Boundary terms in a cluster bound for the t–J model on the square lattice at n = 5/8

Spin-½ electrons move on an infinite two-dimensional lattice, and the operators c are projected so that no site is doubly occupied. The bond vectors, in the lattice basis, are (1,0), (0,1). Each site has four bonds.

  H = Σ_bonds [−t T_ij + J(S_i·S_j − (1/4) n_i n_j)],

with T_ij = Σ_σ (c†_iσ c_jσ + h.c.), n_i = n_i↑ + n_i↓ and S_i the spin at i. Here t = 1 and J = 0.3. There are n = 5/8 electrons per site, and e is the ground-state energy per site.

Take the cluster 00 01 02 10 11 12 21, with sites numbered 1 to 7 in that order. Sites are named by position, so 10 is the site at (1,0). Which equalities between the means of equivalent operators raise its lower bound on e most, once the weights of H's own terms are optimized?

Bounds are rounded outwards (lower ones down, upper ones up). Gaps and percentages come from the printed numbers.

Averaging a ground state over the lattice's symmetries keeps its energy and gives equivalent terms equal means. So if a cluster operator h has the same total coefficient, for each type of term, as one cell of H − μ Σ n_i, then e − 0.625μ = ⟨h⟩, which is at least the lowest level λ of h over all sectors of particle number and Sᶻ. Each bound has its own best μ, and a cluster's means refer to a mixture of the lowest states of h with the right density. The cluster has the bonds 12 14 23 25 36 45 56 57. Equal weights give
  h = −0.25(T_12 + T_14 + T_23 + T_25 + T_36 + T_45 + T_56 + T_57) + 0.075(S_1·S_2 + S_1·S_4 + S_2·S_3 + S_2·S_5 + S_3·S_6 + S_4·S_5 + S_5·S_6 + S_5·S_7) − (3/160)(n_1 n_2 + n_1 n_4 + n_2 n_3 + n_2 n_5 + n_3 n_6 + n_4 n_5 + n_5 n_6 + n_5 n_7) − μ[(1/7)(n_1 + n_2 + n_3 + n_4 + n_5 + n_6 + n_7)],
and e ≥ −1.1753 at μ ≈ 0.85. The largest sector has 210 states. Some of the means that should agree are (uncertified)
  T_12 0.546, T_14 0.607, T_25 0.495, T_45 0.473, T_57 0.562;
  S_1·S_2 −0.063, S_1·S_4 −0.198, S_2·S_5 −0.074, S_4·S_5 −0.032, S_5·S_7 −0.060;
  n_1 n_2 0.273, n_1 n_4 0.301, n_2 n_5 0.251, n_4 n_5 0.286, n_5 n_7 0.343;
  n_1 0.611, n_2 0.566, n_4 0.634, n_5 0.533, n_7 0.786.
The optimized weights, at μ = 0.87, round to
  h = −0.42(T_12 + T_23)/2 − 0.27(T_14 + T_36)/2 − 0.44 T_25 − 0.64(T_45 + T_56)/2 − 0.23 T_57 + 0.13(S_1·S_2 + S_2·S_3)/2 + 0.03(S_1·S_4 + S_3·S_6)/2 + 0.16 S_2·S_5 + 0.19(S_4·S_5 + S_5·S_6)/2 + 0.09 S_5·S_7 − 0.18(n_1 n_2 + n_2 n_3)/2 − 0.1(n_1 n_4 + n_3 n_6)/2 − 0.03 n_2 n_5 + 0.05(n_4 n_5 + n_5 n_6)/2 + 0.11 n_5 n_7 + 0.01(n_1 + n_3)/2 − 0.1 n_2 − 0.2(n_4 + n_6)/2 − 0.47 n_5 − 0.11 n_7.
With 0, 1, 2, … electrons the lowest levels are about 0.00, −1.01, −1.46, −1.59, −1.666, −1.667, −1.56, −1.25. The proved minimum gives e ≥ −1.6674 + 0.87 × 0.625 ≥ −1.1237. A separate certificate, not shown, has less rounded coefficients, and its own minimum over all particle numbers gives −1.1227.

Upper bounds come from trial states. Uncorrelated sites, filled at random, have energy −15/256. A Fermi sea with one fixed spin direction on each site (a net spin of 0.31 per site) gives e ≤ −0.7790. Separate strips holding 7/8 of the bonds, in matrix-product states of bond dimension 120, give e ≤ −0.8471. A gap is the distance from a lower bound to −0.8471, relative to the energy −15/256 + 0.8471 ≈ 0.7885 gained over the uncorrelated sites.

If operators F and G are equivalent in the lattice, a multiple of F − G may be added to h, and the best one forces ⟨F⟩ = ⟨G⟩. Below, operators are averaged over the permutations generated by (1 3)(4 6). We write S_ij = ½ c†_i σ c_j + h.c. (σ being the Pauli matrices). For the five types of operator whose means disagree most, among simple ones on up to three orbitals, imposing just the most violated relation gives
  n_5 T_24 − n_4 T_15, with mean 0.143: e ≥ −1.1130;
  T_24 − T_15, with mean 0.136: e ≥ −1.1166;
  n_1 T_26 − n_4 T_35, with mean 0.108: e ≥ −1.1148;
  n_5 T_13 − n_7 T_46, with mean 0.087: e ≥ −1.1203;
  S_5·S_12 − S_2·S_14, with mean 0.087: e ≥ −1.1106.
Each step below makes such trials and keeps the best, reoptimizing all coefficients. An arrow is a translation, and ~ another symmetry.
step | F | G | their sites | ⟨F⟩, ⟨G⟩ before | both after | lower bound | its rise as a share of the starting gap
1 | S_5·S_12 | S_2·S_14 | 11 00 01 ~ 01 00 10 | −0.071, −0.158 | −0.103 | −1.1106 | 4.4%
2 | n_5 T_47 | n_4 T_15 | 11 10 21 ~ 10 00 11 | 0.187, 0.057 | 0.067 | −1.1023 | 3.0%
3 | n_5 T_46 | n_2 T_13 | 11 10 12 → 01 00 02 | 0.040, −0.064 | 0.011 | −1.1006 | 0.6%
4 | S_4·S_57 | S_4·S_12 | 10 11 21 ~ 10 00 01 | −0.060, −0.105 | −0.094 | −1.0990 | 0.6%
5 | T_27 | T_13 | 01 21 ~ 00 02 | 0.119, 0.042 | 0.065 | −1.0977 | 0.5%
6 | n_2 T_17 | n_1 T_34 | 01 00 21 ~ 00 02 10 | −0.104, −0.190 | −0.149 | −1.0966 | 0.4%
7 | S_1·S_24 | S_5·S_47 | 00 01 10 ~ 11 10 21 | −0.109, −0.144 | −0.132 | −1.0926 | 1.5%
8 | S_1·S_47 | S_7·S_15 | 00 10 21 ~ 21 00 11 | 0.043, 0.016 | 0.026 | −1.0916 | 0.4%
9 | n_7 T_15 | n_1 T_26 | 21 00 11 ~ 00 01 12 | 0.195, 0.163 | 0.183 | −1.0911 | 0.2%

At step 7 the largest mismatch, 0.042 between n_5 T_47 and n_1 T_24, would have gained 0.0011, against 0.0040 for the one kept.

Optimizing the weights of H's terms imposes 16 relations and gives −1.1227. Whole families add to that:
family | more relations | lower bound | share of that gap closed
+ S_k·S_ij | 41 | −1.0823 | 15%
+ n_k S_i·S_j | 41 | −1.0918 | 11%
+ n_k T_ij | 41 | −1.0930 | 11%
+ T_ij | 5 | −1.1069 | 5.7%
+ S_i·S_j | 5 | −1.1141 | 3.1%
+ n_k n_i n_j | 14 | −1.1176 | 1.9%
+ n_i n_j | 5 | −1.1199 | 1.0%
+ the families on up to two orbitals together | 15 | −1.1002 | 8.2%
The single families' largest mismatches at the optimized weights are S_5·S_12 −0.071 against S_2·S_14 −0.158; n_4 S_3·S_5 −0.039 against n_1 S_2·S_6 −0.091; n_5 T_24 0.146 against n_4 T_15 0.003; T_24 0.258 against T_15 0.122; S_1·S_5 −0.029 against S_2·S_4 −0.099; n_1 n_4 n_5 0.170 against n_4 n_5 n_7 0.153; n_1 n_5 0.385 against n_4 n_7 0.371.

Result: −1.0823 ≤ e ≤ −0.8471, a gap of 30%. The lower bound comes from adding the family S_k·S_ij, by a separate certificate that is not shown. The best mean-field energy found, −0.7790, is too high by 0.0681 to 0.3033.